Counting the levels of the Hellmann pseudopotential

In the continuum in three dimensions, H = −½∇² + V(r) in atomic units, with V(r) = −1/r + 20e^(−r)/r. For E = −0.006, −0.01 and −0.024, limit the number N(ℓ) of levels below E with angular momentum ℓ, and the total Σ(2ℓ + 1)N(ℓ).

Limits and their constants are rounded outwards to the digits shown (lower ones down, upper ones up), before being turned into whole counts. The tables' limits and the percentages come from the printed numbers.

In t = ln r, N(ℓ) counts the levels of −d²/dt² − q below −λ², where λ = ℓ + ½ and q = r²(E − V)/0.5. At E = −0.006, q = r(2 − 0.012r − 40e^(−r)), which peaks at r ≈ 83 and vanishes at 3.01 and 167. As q ≤ 83.34 ≤ 9.5², only ℓ ≤ 8 can count (Hardy). Each nodal interval needs its own share of ∫q₊^p dt, where q₊ = max(q, 0) (Bargmann for p = 1, otherwise Glaser–Martin–Grosse–Thirring):
∫q₊ dt ≈ 158.73, times 1/2, gives N ≤ 79.37/λ
∫q₊² dt ≈ 9217.6, times 3/16, gives N ≤ 1729/λ³
∫q₊⁴ dt ≈ 4.4088×10⁷, times 945/8192, gives N ≤ 5086000/λ⁷
Solvable wells in t, with y ∝ r^b, give both limits. Morse's c + A(2y − y²) has ⌈(√A − √(λ² − c))/|b| − ½⌉ levels. A negative count means none. Interval arithmetic proves:
(a) Aimed at ℓ = 0, y = r/83 allows q ≥ −15.08 + 98(2y − y²), so N ≥ ⌈9.399 − √(λ² + 15.08)⌉.
(b) Aimed at ℓ = 6, y = r/83 allows q ≤ 2.4 + 81(2y − y²), so N ≤ ⌈8.500 − √(λ² − 2.4)⌉ for λ² > 2.4.
(c) Aimed at ℓ = 0, y = r/90 allows q ≤ 91(2y − y²), so N ≤ ⌈9.040 − λ⌉.
The table has the three integral limits that depend on λ, which are to be rounded down, and the lettered ones, which are to be rounded up. Then come the range that all the limits prove, and the true N from a validated node count.
ℓ | p=1 | p=2 | p=4 | (a) | (b) | (c) | proved | N
0 | 158.8 | 13900 | 652000000 | 5.48 | none | 8.54 | 6–9 | 7
1 | 52.92 | 513 | 298000 | 5.23 | none | 7.54 | 6–8 | 7
2 | 31.8 | 111 | 8340 | 4.78 | 6.54 | 6.54 | 5–7 | 6
3 | 22.7 | 40.4 | 791 | 4.17 | 5.37 | 5.54 | 5–6 | 6
4 | 17.7 | 18.98 | 137 | 3.45 | 4.28 | 4.54 | 4–5 | 5
5 | 14.5 | 10.4 | 33.5 | 2.66 | 3.23 | 3.54 | 3–4 | 4
6 | 12.3 | 6.30 | 10.4 | 1.82 | 2.19 | 2.54 | 2–3 | 3
7 | 10.6 | 4.10 | 3.82 | 0.95 | 1.17 | 1.54 | 1–2 | 2
8 | 9.34 | 2.82 | 1.59 | 0.05 | 0.15 | 0.54 | 1 | 1
The total, 275, is bracketed by 6 + 18 + 25 + 35 + 36 + 33 + 26 + 15 + 17 = 211 and 9 + 24 + 35 + 42 + 45 + 44 + 39 + 30 + 17 = 285. For ℓ ≤ 8, Bargmann alone allows 1389, and all the integrals 1026. Numerically, as λ rises from ½, N drops at λ ≈ 2.46, 3.61, 4.63, 5.63, 6.63, 7.63 and 8.63. These have Σλ ≈ 39.22 and Σλ³ ≈ 1718, which are 49% and 99% of their Lieb–Thirring limits, 79.37 and 1729.

At E = −0.01, q = r(2 − 0.02r − 40e^(−r)), which peaks at r ≈ 50 and vanishes at 3.03 and 100. As q ≤ 50 ≤ 7.5², only ℓ ≤ 6 can count. The integrals are about 92.099, 3292.5 and 5711100, so N ≤ 46.05/λ, 617.4/λ³ and 658900/λ⁷.
(a) Aimed at ℓ = 0, y = r/50 allows q ≥ −15.33 + 65(2y − y²), so N ≥ ⌈7.562 − √(λ² + 15.33)⌉.
(b) Aimed at ℓ = 0, y = r/50 allows q ≤ 50(2y − y²), so N ≤ ⌈6.572 − λ⌉.
ℓ | p=1 | p=2 | p=4 | (a) | (b) | proved | N
0 | 92.1 | 4940 | 84400000 | 3.61 | 6.08 | 4–7 | 5
1 | 30.7 | 183 | 38600 | 3.36 | 5.08 | 4–6 | 5
2 | 18.5 | 39.6 | 1080 | 2.91 | 4.08 | 3–5 | 4
3 | 13.2 | 14.4 | 103 | 2.31 | 3.08 | 3–4 | 4
4 | 10.3 | 6.78 | 17.7 | 1.59 | 2.08 | 2–3 | 3
5 | 8.38 | 3.72 | 4.33 | 0.81 | 1.08 | 1–2 | 2
6 | 7.09 | 2.25 | 1.35 | −0.03 | 0.08 | 0–1 | 1
The total, 130, is bracketed by 4 + 12 + 15 + 21 + 18 + 11 = 81 and 7 + 18 + 25 + 28 + 27 + 22 + 13 = 140.

At E = −0.024, q = 2r − 0.048r² − 40r e^(−r), which peaks at r ≈ 21 and vanishes at 3.07 and 41.7. As q ≤ 20.84 ≤ 5.5², only ℓ ≤ 4 can count. The integrals are about 33.896, 540.71 and 169780, so N ≤ 16.95/λ, 101.4/λ³ and 19590/λ⁷.
(a) Aimed at ℓ = 0, y = r/21 allows q ≥ −16.28 + 37(2y − y²), so N ≥ ⌈5.582 − √(λ² + 16.28)⌉.
(b) Aimed at ℓ = 0, y = r/21 allows q ≤ 21(2y − y²), so N ≤ ⌈4.083 − λ⌉.
ℓ | p=1 | p=2 | p=4 | (a) | (b) | proved | N
0 | 33.9 | 812 | 2510000 | 1.51 | 3.59 | 2–4 | 3
1 | 11.3 | 30.1 | 1150 | 1.27 | 2.59 | 2–3 | 3
2 | 6.78 | 6.49 | 32.1 | 0.83 | 1.59 | 1–2 | 2
3 | 4.85 | 2.37 | 3.05 | 0.24 | 0.59 | 1 | 1
4 | 3.77 | 1.12 | 0.53 | −0.47 | −0.41 | 0 | 0
The total, 29, is bracketed by 2 + 6 + 5 + 7 = 20 and 4 + 9 + 10 + 7 = 30.